Raising a 2-RDM bound without knowing the answer: 8 electrons in 8 orbitals of the molecule CC#COC with its C2–C3 bond stretched to 2.70 Å

The molecule C₄H₆O (SMILES CC#COC, with its heavy atoms numbered from the left), with its C2–C3 bond stretched from 1.20 to 2.70 Å. Bond lengths in Å: C1–C2 1.45. We keep 8 electrons in 8 atom-centred combinations of RHF/6-31G* orbitals, and freeze the other 30. They are 1 = sp(C1→C2), 2 = s(C2), 3 = sp(C2→C3), 4 = sp(C3→C2), 5 = p(C3), 6 = p(C2), 7 = px(C3), 8 = p′(C2).

H = Σ h_pq E_pq + ½ Σ (pq|rs)(E_pq E_rs − δ_qr E_ps), where E_pq = a_p†a_q + b_p†b_q, and a and b annihilate up and down electrons. Our bounds are for this finite model, defined by these rounded integrals, with h_pq = h_qp, (pq|rs) = (qp|rs) = (rs|pq) and all others zero. Repulsion integrals under 3 were replaced by their mean field. All energies are in millihartree.
h11 = −2312, h22 = −3188, h33 = −3037, h44 = −2730, h55 = −2297, h66 = −2866, h77 = −2219, h88 = −2876, h12 = −520, h13 = 95, h15 = 3, h18 = −9, h23 = −68, h24 = 1, h25 = −1, h28 = 5, h34 = −29, h35 = 12, h38 = 3, h45 = 41, h48 = −2, h58 = 18, h67 = −7
(11|11) = 767, (11|22) = 482, (11|33) = 326, (11|44) = 154, (11|55) = 137, (11|66) = 374, (11|77) = 133, (11|88) = 377, (22|22) = 762, (22|33) = 540, (22|44) = 203, (22|55) = 174, (22|66) = 599, (22|77) = 169, (22|88) = 609, (33|33) = 657, (33|44) = 283, (33|55) = 235, (33|66) = 526, (33|77) = 231, (33|88) = 542, (44|44) = 635, (44|55) = 530, (44|66) = 220, (44|77) = 538, (44|88) = 222, (55|55) = 560, (55|66) = 187, (55|77) = 509, (55|88) = 189, (66|66) = 574, (66|77) = 182, (66|88) = 527, (77|77) = 581, (77|88) = 183, (88|88) = 601
(12|12) = 12, (13|13) = 13, (16|16) = 7, (23|23) = 51, (26|26) = 109, (28|28) = 108, (34|34) = 5, (36|36) = 41, (38|38) = 45, (45|45) = 90, (47|47) = 89, (57|57) = 27, (68|68) = 29
(11|12) = −12, (11|13) = −40, (11|14) = −9, (11|23) = −67, (11|24) = 7, (11|28) = 3, (11|34) = −9, (11|58) = −6, (22|12) = 21, (22|14) = −5, (22|23) = −89, (22|24) = 9, (22|28) = 3, (22|34) = −18, (22|45) = −3, (22|58) = −13, (22|67) = −4, (33|12) = 14, (33|13) = 45, (33|23) = 15, (33|34) = −14, (33|45) = −5, (33|58) = −7, (44|12) = 5, (44|13) = 15, (44|23) = 15, (44|24) = −5, (44|34) = −7, (44|45) = 7, (44|58) = −3, (55|12) = 4, (55|13) = 9, (55|23) = 11, (55|24) = −5, (55|34) = −5, (55|45) = −13, (55|58) = −4, (55|67) = −3, (66|12) = 14, (66|13) = 17, (66|14) = −3, (66|23) = −17, (66|24) = 4, (66|34) = −14, (66|45) = −3, (66|58) = −8, (77|12) = 4, (77|13) = 8, (77|23) = 12, (77|24) = −5, (77|34) = −7, (77|58) = −4, (77|67) = −5, (88|12) = 12, (88|13) = 20, (88|14) = −3, (88|23) = −15, (88|24) = 3, (88|34) = −15, (88|45) = −3, (88|58) = −10
(12|23) = −5, (13|23) = 15, (16|26) = 12, (16|36) = 3, (18|28) = 5, (18|38) = 4, (23|24) = −4, (25|28) = −4, (26|36) = 28, (26|47) = 4, (28|38) = 32, (28|45) = 5, (35|45) = 3, (36|47) = 5, (38|45) = 6, (47|57) = −6

We want a good lower bound on the energy E of the lowest singlet, and will compare with a trial state only at the end. The variational 2-RDM (two-electron reduced density matrix) lower bound, or bootstrap, is a semidefinite program. Its unknowns are the one- and two-body moments (expectation values), and it minimizes ⟨H⟩ under conditions that the true state meets. The moments that it finds, the minimizer, need not be those of any state. They can be taken real, and averaged over spin rotations and the changes of orbitals' signs that leave H unchanged. We start with the sum rules ⟨N⟩ = 8, ⟨E_pq N⟩ = 8⟨E_pq⟩ and ⟨S²⟩ = 0, and with ⟨O†O⟩ ≥ 0 for every O that removes two electrons (the P condition), adds two (Q) or moves one (G). At each step we try further conditions, going on to larger ones, up to a limit, if none gains much. We shortlist them by their results, and from that list keep the cheapest that gains at least two thirds as much as the best.

For orbital 1, say, n1 = E11, m1 = 2 − n1, q1 = n1 − 1, S1 is its spin, and z1, s1 and d1 project on zero, single and double occupation. Numbers are computed in floating point unless they are called proved. Proved bounds are rounded outwards. Unproved energies and gains can be off by 1 in their last digit, as we round them so that they add up. Working uses the printed numbers, an expectation value given without working uses the unrounded moments, and a 0 may be a small number rounded.

Step 1. P, Q and G give −13734.822. We show a few of the moments, rounded, in units of 10⁻⁴.
moment | meaning | minimizer
q3 | excess electrons in sp(C2→C3) | 5972
q2 | excess electrons in s(C2) | 2695
n8 | electrons in p′(C2) | 1263
q1q2 | excess electrons in sp(C1→C2) times excess electrons in s(C2) | −2819
m4n7 | holes in sp(C3→C2) times electrons in px(C3) | 1636
q1q3 | excess electrons in sp(C1→C2) times excess electrons in sp(C2→C3) | −880
S5·S6 | spin correlation of p(C3) and p(C2) | −6679
S1·S2 | spin correlation of sp(C1→C2) and s(C2) | −3044
S1·S3 | spin correlation of sp(C1→C2) and sp(C2→C3) | −1407
E21 | an electron from sp(C1→C2) to s(C2) | 8145
E31 | an electron from sp(C1→C2) to sp(C2→C3) | −5272
E32 | an electron from s(C2) to sp(C2→C3) | 4205

Erdahl's T1 condition is ⟨O†O + OO†⟩ ≥ 0 for any sum O of products of three annihilators. The three-body terms cancel. T2 is like T1, but for products of a creator followed by two annihilators. The negative eigenvalues of the whole T1 matrix, over spin orbitals, add up to −9604 in those units, with most weight on products of the orbitals 467 (9%), 358 (6%), 457 (6%) and 258 (4%). Those of T2 add up to −36040, led by 7†67 (4%), 8†58 (4%), 6†47 (3%) and 5†38 (2%).

To find the numbered tests, we scan thousands of simple inequalities at the minimizer, and pick a few that it breaks, favouring short ones with a large estimated gain.

(1) An odd number of electrons in p(C2) leaves a net spin. With Y = q6 and T = S6 + 2 S7, Y + 2Tz is odd, so its square is at least 1, and averaging over rotations gives 3Y² + 4T² ≥ 3.
⟨Y²⟩ = ⟨1 − s6⟩ = 10000 − 9711 = 289
⟨T²⟩ = ⟨¾ s6 + 3 s7 + 4 S6·S7⟩ = ¾(9711) + 3(402) + 4(−673) ≈ 5797
⟨3Y² + 4T² − 3⟩ = 3(289) + 4(5797) − 30000 = −5945, which is impossible.

(2) The spin of p(C3) can couple to sp(C3→C2) only while that holds one electron, and S4·S5 is −¾ in a singlet and ¼ in a triplet. So S4·S5 ≤ ¼ s4.
⟨¼ s4 − S4·S5⟩ = ¼(312) − 214 = −136, which is impossible.

(3) Let T = S4 + S6 + S7, the spin of sp(C3→C2), p(C2) and px(C3), and X = s6 − s4 − s7. If just 6 is singly occupied, X = 1 and a spin is left over, so T² ≥ ¾. Otherwise X ≤ 0. So T² ≥ ¾X.
⟨T² − ¾X⟩ = ⟨(3/2) s4 + (3/2) s7 + 2 S4·S6 + 2 S4·S7 + 2 S6·S7⟩ = (3/2)(312) + (3/2)(402) + 2(−297) + 2(39) + 2(−673) = −791, which is impossible.

T2′ extends T2 by letting each of its two squares add its own single annihilators, on any of the same orbitals, to O. Three sets in braces give the orbitals for each of O's three factors. Doublet or quartet limits O to that spin. We can ask that a few orbitals have a positive reduced density matrix, with only the electron numbers and spins that the other orbitals can complete. Its higher moments are new unknowns, shared with any other condition on those orbitals.
A condition's cost is its number of Lagrange multipliers: one for an equation or inequality, and r(r + 1)/2 for each spin block with r rows, which makes 6304 for P, Q and G. Its least eigenvalue is that of its matrix at the current minimizer, in the moments' units, with a row for each distinct product of operators. Its gain is the rise in the bound when we add it and solve again. A density matrix has a row for each allowed state. Higher moments are chosen to make the least eigenvalue as large as possible, even where kept conditions share them.
To search for good orbitals for a type of condition, we estimate the gains of many choices, solve with up to three of the most promising, and list the best. Other candidates may just take the orbitals of a numbered test. In all we solve with 15 conditions, and list 10.
condition | cost | least eigenvalue | gain
(3) alone | 1 | – | 0.422
density matrix of {6,7} | 15 | −67 | 0.480
(2) for every choice of orbitals | 56 | – | 1.351
(1) for every choice of orbitals | 56 | – | 0.511
density matrix of {3,4,5} | 105 | −21 | 2.437
density matrix of {4,6,7} | 105 | −17 | 0.922
T2 on {3,4,5}†{5}{3,4,5} | 141 | −203 | 1.810
T1 on {4,8}{6,7}{2,3,5} | 378 | −238 | 3.364
T2′ on {3,4,5,8}†{5}{3,4,5,8} | 744 | −240 | 2.520
quartet T2 on {3,4,5,7}†{4,6,7,8}{5,6,7,8} | 820 | −333 | 1.921
We keep the density matrix of {3,4,5}, and the bound rises to −13732.385.

Step 2. From here on we mostly pick moments that have changed a lot, or that a test below depends on.
moment | meaning | last minimizer | minimizer
m4 | holes in sp(C3→C2) | 1055 | 913
n7 | electrons in px(C3) | 1124 | 986
S3·S5 | spin correlation of sp(C2→C3) and p(C3) | −148 | 4
S4·S5 | spin correlation of sp(C3→C2) and p(C3) | 214 | 59
E32 | an electron from s(C2) to sp(C2→C3) | 4205 | 4239

The negative eigenvalues of T1 add up to −8593, led by 467 (8%), 358 (5%), 478 (4%) and 368 (4%). Those of T2 add up to −32845, led by 8†58 (3%), 7†67 (3%), 6†47 (3%) and 8†68 (2%).

(4) An odd number of electrons in sp(C3→C2), p(C2) and px(C3) leaves a net spin. With Y = m4 − q6 − n7 and T = S4 + S6 + S7, Y + 2Tz is odd, so 3Y² + 4T² ≥ 3.
⟨Y²⟩ = ⟨1 + m4 + n7 + 2 z4 − s6 + 2 d7 − 2 m4q6 − 2 m4n7 + 2 q6n7⟩ = 10000 + 913 + 986 + 2(276) − 9706 + 2(287) − 2(−105) − 2(1335) + 2(−159) = 541
⟨T²⟩ = ⟨¾ s4 + ¾ s6 + ¾ s7 + 2 S4·S6 + 2 S4·S7 + 2 S6·S7⟩ = ¾(362) + ¾(9706) + ¾(411) + 2(−219) + 2(37) + 2(−597) ≈ 6301
⟨3Y² + 4T² − 3⟩ = 3(541) + 4(6301) − 30000 = −3173, which is impossible.

(5) W = S6·S7 − 3 S5·S7 vanishes unless px(C3) has an unpaired electron. If only orbital 6 has one too, W ≥ −¾, and if only 5 has, W ≥ −¾. If both have, W is −½ in the quartet and ½ ± ½√13 in the doublets. So, rounding down, W ≥ −(11/8) s7.
⟨(11/8) s7 + S6·S7 − 3 S5·S7⟩ = (11/8)(411) + (−597) − 3(165) ≈ −527, which is impossible.

Braces limit O to some orbitals. Three-positivity is ⟨O†O⟩ ≥ 0 for every O with terms of degree one and three, with the three-body moments as new unknowns.
We solve with 13 conditions, and list 8.
condition | cost | least eigenvalue | gain
(5) alone | 1 | – | 0.536
density matrix of {1,2,3} | 105 | −4.9 | 3.179
density matrix of {4,6,7} | 105 | −13 | 0.673
quartet T2 on {1,2,3,5}†{1,5,8}{2,5,8} | 300 | −67 | 2.055
T1 on {4,8}{6,7}{2,3,5} | 378 | −216 | 1.940
T2′ on {1,2,3} | 606 | −56 | 1.826
three-positivity on {1,2,3} | 1094 | −65 | 3.061
T1 on {5,6}{5,7,8}{2,3,4,5,6,8} | 1415 | −246 | 3.222
We keep the density matrix of {1,2,3}, and the bound rises to −13729.206.

Step 3.
moment | meaning | last minimizer | minimizer
n7 | electrons in px(C3) | 986 | 908
S3·S5 | spin correlation of sp(C2→C3) and p(C3) | 4 | 54
S4·S8 | spin correlation of sp(C3→C2) and p′(C2) | −33 | 0
S7·S8 | spin correlation of px(C3) and p′(C2) | 93 | 81
E31 | an electron from sp(C1→C2) to sp(C2→C3) | −5286 | −5341

The negative eigenvalues of T1 add up to −7694, led by 467 (9%), 358 (5%), 478 (5%) and 348 (4%). Those of T2 add up to −29532, led by 8†58 (4%), 7†67 (4%), 6†47 (3%) and 8†68 (2%).

(6) W = 2 S6·S7 + S7·S8 vanishes unless px(C3) has an unpaired electron. If only orbital 6 has one too, W ≥ −3/2, and if only 8 has, W ≥ −¾. If both have, W is ¾ in the quartet and −¾ ± ½√3 in the doublets. So, rounding down, W ≥ −(13/8) s7.
⟨(13/8) s7 + 2 S6·S7 + S7·S8⟩ = (13/8)(342) + 2(−540) + 81 ≈ −443, which is impossible.

We solve with 15 conditions, and list 10.
condition | cost | least eigenvalue | gain
(6) alone | 1 | – | 0.514
T2′ on {6,7} | 81 | −209 | 0.512
density matrix of {6,7,8} | 105 | −21 | 0.832
T1 on {4,7}{5,6}{3,4,6} | 246 | −136 | 1.359
quartet T2 on {5,6,7}†{3,5,6,7,8}{4,5,6,7,8} | 1035 | −261 | 1.209
T2′ on {5,6,7,8}†{5,7}{5,6,8} | 1588 | −315 | 1.472
T2′ on {5,6,7,8}†{5,7}{6,7,8} | 1588 | −315 | 1.465
T1 on {1,2,3,5,6,8} | 2695 | −223 | 3.087
T1 on {2,5,6}{1,6,7,8}{2,3,4,5} | 3454 | −226 | 3.460
quartet T2 on {1,3,4,5,6,7}†{3,5,6,7,8}{4,5,6,7,8} | 4095 | −264 | 2.086
We keep T1 on {1,2,3,5,6,8}, and the bound rises to −13726.119.

Step 4.
moment | meaning | last minimizer | minimizer
d7 | px(C3) doubly occupied | 283 | 273
n7 | electrons in px(C3) | 908 | 826
S6·S7 | spin correlation of p(C2) and px(C3) | −540 | −195
S7·S8 | spin correlation of px(C3) and p′(C2) | 81 | −147
E32 | an electron from s(C2) to sp(C2→C3) | 4277 | 4323

The negative eigenvalues of T1 add up to −4532, led by 457 (6%), 556 (6%), 478 (5%) and 347 (4%). Those of T2 add up to −19162, led by 6†47 (3%), 7†67 (3%), 5†47 (2%) and 7†57 (2%).

(7) The spin of p(C3) can couple to px(C3) only while that holds one electron. So S5·S7 ≤ ¼ s7.
⟨¼ s7 − S5·S7⟩ = ¼(280) − 133 = −63, which is impossible.

We solve with 9 conditions, and list 6.
condition | cost | least eigenvalue | gain
(7) alone | 1 | – | 0.184
density matrix of {5,7} | 15 | −32 | 0.184
T2′ on {5,6,7} | 606 | −127 | 0.369
density matrix of {1,2,3,6} | 945 | −1.2 | 2.394
T2 on {5,6,7}†{5,7,8}{3,5,6,8} | 2208 | −166 | 0.533
T1 on {2,5,6}{1,6,7,8}{2,3,4,5} | 3454 | −109 | 1.139
We keep the density matrix of {1,2,3,6}, and the bound rises to −13723.725.

Step 5.
moment | meaning | last minimizer | minimizer
n7 | electrons in px(C3) | 826 | 754
S2·S6 | spin correlation of s(C2) and p(C2) | 516 | 387
S5·S8 | spin correlation of p(C3) and p′(C2) | −359 | −223
E31 | an electron from sp(C1→C2) to sp(C2→C3) | −5296 | −5351
E83² | a pair from sp(C2→C3) to p′(C2) | −1978 | −2163

The negative eigenvalues of T1 add up to −4350, led by 457 (7%), 556 (5%), 478 (4%) and 467 (4%). Those of T2 add up to −18062, led by 6†47 (3%), 5†47 (3%), 7†67 (3%) and 7†57 (2%).

(8) The spin of px(C3) can't pair fully with p(C2) and p′(C2) at once. They have spin j ≤ 1, and its product with a spin ½ is at least −(j + 1)/2. So S7·(S6 + S8) ≥ −s7.
⟨s7 + S6·S7 + S7·S8⟩ = 208 + (−137) + (−119) = −48, which is impossible.

We solve with 9 conditions, and list 7.
condition | cost | least eigenvalue | gain
T1 on {5}{3,4}{6,7} | 46 | −105 | 0.565
density matrix of {6,7,8} | 105 | −4.9 | 0.108
(8) for every choice of orbitals | 168 | – | 0.022
T2′ on {2,5,6,7} | 2928 | −161 | 0.467
three-positivity on {2,5,6,7} | 5732 | −83 | 0.520
quartet T2 on {1,2,3,4,5,8}†{1,3,4,5,6,7,8}{2,3,4,5,6,7,8} | 14196 | −92 | 3.017
all of T1 | 15792 | −155 | 3.511
We keep quartet T2 on {1,2,3,4,5,8}†{1,3,4,5,6,7,8}{2,3,4,5,6,7,8}, and the bound rises to −13720.708.

We stop here, at our limit of five steps.

How much is still missing? The bound has risen by 14.114, while the sum of T2's negative eigenvalues, in units of 10⁻³, has gone from −3604 to −568. But that sum can't see what T2 itself misses, so a small one doesn't mean a small gap. To know, we need an upper bound.
A configuration lists the number of electrons in each orbital. The upper bound comes from a trial state, here the lowest singlet eigenvector, at −13716.876. Its main configurations, with their weights rounded down, are 11221100 35.9%, 02221100 18.7%, 12121100 17.6%, 20221100 10.1%, 21121100 9.2%, 22021100 1.3%. So the gap was 17.946 and is now 3.832, with 79% of it closed.

These five additions cost 18046. Leaving out each addition in turn would lose 0.458, 0.000, 0.394, 1.635 and 3.017. So the density matrix of {1,2,3} could now be dropped. For comparison, P, Q and G would leave 6.199 with all of T1 at a cost of 15792, or 0.661 with all of T2′ at a cost of 164856.

For the conditions that we kept, the Lagrange multipliers write H as a constant plus terms with nonnegative expectation values (a sum-of-squares certificate, too long to print). Rounding them and the trial state, checking in exact arithmetic and rounding the result outwards proves −13720.709 ≤ E ≤ −13716.875.
Evaluating the certificate in the trial state shows where the remaining gap is, rounded so as to add up: 0.161 in P, 0.253 in Q, 1.463 in G, 0.114 in the density matrix of {3,4,5}, 0.012 in the density matrix of {1,2,3}, 0.119 in T1 on {1,2,3,5,6,8}, 0.354 in the density matrix of {1,2,3,6} and 1.356 in quartet T2 on {1,2,3,4,5,8}†{1,3,4,5,6,7,8}{2,3,4,5,6,7,8}.